Consistent marginals for a spin-(½, 1, 3/2, ½, ½) Heisenberg strip with five sites, one triangle and one hexagon per cell

Each cell n ∈ ℤ has spins aₙ, bₙ, cₙ, dₙ and fₙ of lengths ½, 1, 3/2, ½ and ½ (ħ = 1), and

H = Σₙ [aₙ·bₙ + aₙ·cₙ + aₙ·dₙ + bₙ·fₙ + fₙ·bₙ₊₁ + cₙ·dₙ + dₙ·aₙ₊₁].

Bound the ground-state energy per cell, e, by requiring a cluster's density matrix to look translation invariant.

Gaps and percentages come from the printed, rounded numbers.

On the consecutive sites a₁, b₁, c₁, d₁, f₁, a₂, b₂ (written a₁…b₂), sharing each term equally among its copies gives

K = (1/2) (a₁·b₁ + a₂·b₂) + a₁·c₁ + a₁·d₁ + b₁·f₁ + f₁·b₂ + c₁·d₁ + d₁·a₂,

whose translates add up to H. The lowest sectors of K begin at −4.295 for total spin ½ (24 multiplets), −4.416 for 3/2 (35) and −4.016 for 5/2 (30). So e ≥ −4.416 (bounds are verified and rounded outwards). Averaged over translations, the true state has the same reduced density matrix (marginal) on a₁b₁ and a₂b₂, and minimizing ⟨K⟩ under that condition raises the bound to −4.304. To see what matters, each row below requires one more operator to have the same mean on all its copies in the cluster. Each was picked for its gain and simplicity, from up to 13 tried at that step.

operator | copies' means in the previous optimal density matrix | e ≥ | part of the full gain so far
aₙ·bₙ | −0.42, −0.88 | −4.304 | 100%

The multipliers of these conditions add terms that cancel between translates. Rounded, they give the certificate

K′ = 0.8 a₁·b₁ + 0.2 a₂·b₂ + a₁·c₁ + a₁·d₁ + b₁·f₁ + f₁·b₂ + c₁·d₁ + d₁·a₂.

The lowest sectors of K′ begin at −4.102 for total spin ½, −4.3105 for 3/2 and −4.273 for 5/2. So e ≥ −4.311. The last row's −4.304 uses the multipliers before rounding, in a separate certificate.

Matrix-product states of bond dimension χ give e ≤ −3.682 (χ = 2), −4.073 (χ = 4), −4.100 (χ = 8), −4.108 (χ = 16) and −4.109 (χ = 32). The best product state found has −2.792, so the correlation energy is about 1.317. The table's three lower bounds impose no condition, equal means for the terms of H, and equal marginals. The gap from the third to −4.109 is given relative to the correlation energy.

best cluster tried of each length | states | no condition | terms of H | marginals | gap | time
a₁…b₂ | 576 | −4.416 | −4.304 | −4.304 | 15% | 0.4 s
b₁…d₂ | 2304 | −4.400 | −4.388 | −4.211 | 7.7% | 0.8 s
b₁…f₂ | 4608 | −4.422 | −4.373 | −4.196 | 6.6% | 2 s

Hence −4.196 ≤ e ≤ −4.109. The lower bound comes from the marginals on b₁…f₂, by a separate certificate that is not printed. On b₁…f₂, operators outside H close 67% of the gap left at −4.373.

uncertified mean | optimum on 7 spins | on 9 | trial state
aₙ·bₙ | −0.600 | −0.557 | −0.561
aₙ·cₙ | −1.009 | −0.970 | −1.006
aₙ·dₙ | 0.162 | 0.173 | 0.180
bₙ·fₙ | −0.703 | −0.707 | −0.697
fₙ·bₙ₊₁ | −0.737 | −0.740 | −0.698
cₙ·dₙ | −1.096 | −1.200 | −1.198
dₙ·aₙ₊₁ | −0.320 | −0.195 | −0.131